Completing the square for a Morse-like well

(a) A particle on the line has H = −d²/dx² + V with V = 2e^(−4x) − 4e^(−x) (ħ²/2m = 1). E₀ is its lowest energy. Bound E₀ from below by factorizing H, and from above by a trial state.
(b) As in (a), with V = 2e^(−4x) − 16e^(−x).

Bounds are rounded outwards (lower ones down, upper ones up). Gaps, and the percentages by which bounds miss, come from the rounded numbers as printed.

(a) Put y = e^(−x) > 0, so that y′ = −y and V = 2y⁴ − 4y.

For real W(x), integrating ‖ψ′ + Wψ‖² by parts gives H = A†A + U, with A = d/dx + W and U = V + W′ − W². As A†A ≥ 0, E₀ ≥ inf U, and a number lies under U if the difference can be written with no negative term.

With W = ay², U = (2 − a²)y⁴ − 2ay² − 4y, and inf U is largest near a = −1.41. For W = −4y²/3,
  W′ = 8y²/3 and W² = 16y⁴/9
  U = 2y⁴/9 + 8y²/3 − 4y
  U + 3/2 = 2y⁴/9 + 8y²/3 − 4y + 3/2 = (8/3)(y − 3/4)² + 2y⁴/9 ≥ 0
so E₀ ≥ −3/2 = −1.5.

With W = by + a, U = 2y⁴ − b²y² − (2ab + b + 4)y − a², and inf U is largest near a = 1.04 and b = −1.94. For W = 1 − 11y/6,
  W′ = 11y/6 and W² = 121y²/36 − 11y/3 + 1
  U = 2y⁴ − 121y²/36 + 3y/2 − 1
  U + 529/450 = 2y⁴ − 121y²/36 + 3y/2 + 79/450 = (y − 4/5)²(2y² + 16y/5 + 371/1800) + (491/1800)(y − 2/5)² ≥ 0
so E₀ ≥ −529/450 > −1.176.

With W = ky² + by + a, U = (2 − k²)y⁴ − 2bky³ − (2ak + b² + 2k)y² − (2ab + b + 4)y − a², and inf U is largest near a = 0.828, b = −1.24 and k = −1.01. For W = −y² − 5y/4 + 5/6,
  W′ = 2y² + 5y/4 and W² = y⁴ + 5y³/2 − 5y²/48 − 25y/12 + 25/36
  U = y⁴ − 5y³/2 + 101y²/48 − 2y/3 − 25/36
  U + 221/288 = y⁴ − 5y³/2 + 101y²/48 − 2y/3 + 7/96 = (y − 1)²(y − 1/4)² + (1/24)(y − 1/2)² ≥ 0
so E₀ ≥ −221/288 > −0.768.

Upper bound. The mean energy of any trial state is at least E₀. Take ψ = φ = y e^(−5y/2), so that ψ′/φ = 5y/2 − 1. Averaging over the normalized φ², ⟨yⁿ⁺¹⟩/⟨yⁿ⟩ = (n + 2)/5, so ⟨y⟩ = 2/5, ⟨y²⟩ = 6/25 and ⟨y⁴⟩ = 24/125. Then
  kinetic = ⟨25y²/4 − 5y + 1⟩ = 3/2 − 2 + 1 = 1/2
  potential = ⟨2y⁴ − 4y⟩ = 48/125 − 8/5 = −152/125
and E₀ ≤ 1/2 − 152/125 = −179/250 = −0.716.

A more flexible state does better. Take ψ = (1 + 4y)φ with φ = y^(3/4) e^(−3y), so that ψ′/φ = 12y² − 4y − 3/4. Averaging over the normalized φ², ⟨yⁿ⁺¹⟩/⟨yⁿ⟩ = (2n + 3)/12, so ⟨y⟩ = 1/4, ⟨y²⟩ = 5/48, ⟨y³⟩ = 35/576, ⟨y⁴⟩ = 35/768, ⟨y⁵⟩ = 385/9216 and ⟨y⁶⟩ = 5005/110592. Then
  norm = ⟨16y² + 8y + 1⟩ = 5/3 + 2 + 1 = 14/3
  kinetic = ⟨144y⁴ − 96y³ − 2y² + 6y + 9/16⟩ = 105/16 − 35/6 − 5/24 + 3/2 + 9/16 = 31/12
  potential = ⟨32y⁶ + 16y⁵ + 2y⁴ − 64y³ − 32y² − 4y⟩ = 5005/3456 + 385/576 + 35/384 − 35/9 − 10/3 − 1 = −10393/1728
and E₀ ≤ (31/12 − 10393/1728)/(14/3) = −847/1152 < −0.735.

So −0.768 ≤ E₀ ≤ −0.735, a gap of 4.4% of the binding energy. Numerically (uncertified) E₀ ≈ −0.7458. On the same scale the lower bounds −1.500, −1.176 and −0.768 miss it by 101%, 58% and 3.0%, and the upper bounds −0.716 and −0.735 by 4.0% and 1.4%. In the numerical state, and for the last W, ⟨A†A⟩ makes up 2% of E₀ + 221/288 and ⟨U + 221/288⟩ the other 98%.

(b) Put y = e^(−x) > 0, so that y′ = −y and V = 2y⁴ − 16y.

With W = ay², U = (2 − a²)y⁴ − 2ay² − 16y, and inf U is largest near a = −0.630. For W = −y²,
  W′ = 2y² and W² = y⁴
  U = y⁴ + 2y² − 16y
  U + 44/3 = y⁴ + 2y² − 16y + 44/3 = (y − 4/3)²(y² + 8y/3 + 2/9) + (64/9)(y − 17/12)² ≥ 0
so E₀ ≥ −44/3 > −14.667.

With W = by² + a, U = (2 − b²)y⁴ − (2ab + 2b)y² − 16y − a², and inf U is largest near a = 1.63 and b = −1.41. For W = 8/5 − 7y²/5,
  W′ = 14y²/5 and W² = 49y⁴/25 − 112y²/25 + 64/25
  U = y⁴/25 + 182y²/25 − 16y − 64/25
  U + 34/3 = y⁴/25 + 182y²/25 − 16y + 658/75 = (y − 1)²(y²/25 + 2y/25 + 527/175) + (768/175)(y − 55/48)² ≥ 0
so E₀ ≥ −34/3 > −11.334.

Upper bound. Take ψ = φ = y^(22/5) e^(−21y/5), so that ψ′/φ = 21y/5 − 22/5. Averaging over the normalized φ², ⟨yⁿ⁺¹⟩/⟨yⁿ⟩ = (5n + 44)/42, so ⟨y⟩ = 22/21, ⟨y²⟩ = 11/9 and ⟨y⁴⟩ = 649/294. Then
  kinetic = ⟨441y²/25 − 924y/25 + 484/25⟩ = 539/25 − 968/25 + 484/25 = 11/5
  potential = ⟨2y⁴ − 16y⟩ = 649/147 − 352/21 = −605/49
and E₀ ≤ 11/5 − 605/49 = −2486/245 < −10.146.

So −11.334 ≤ E₀ ≤ −10.146, a gap of 24% of the zero-point energy (4.92). Numerically (uncertified) E₀ ≈ −10.1957. On the same scale the lower bounds −14.667 and −11.334 miss it by 91% and 23%, and the upper by 1.0%. In the numerical state, and for the last W, ⟨A†A⟩ makes up 12% of E₀ + 34/3 and ⟨U + 34/3⟩ the other 88%.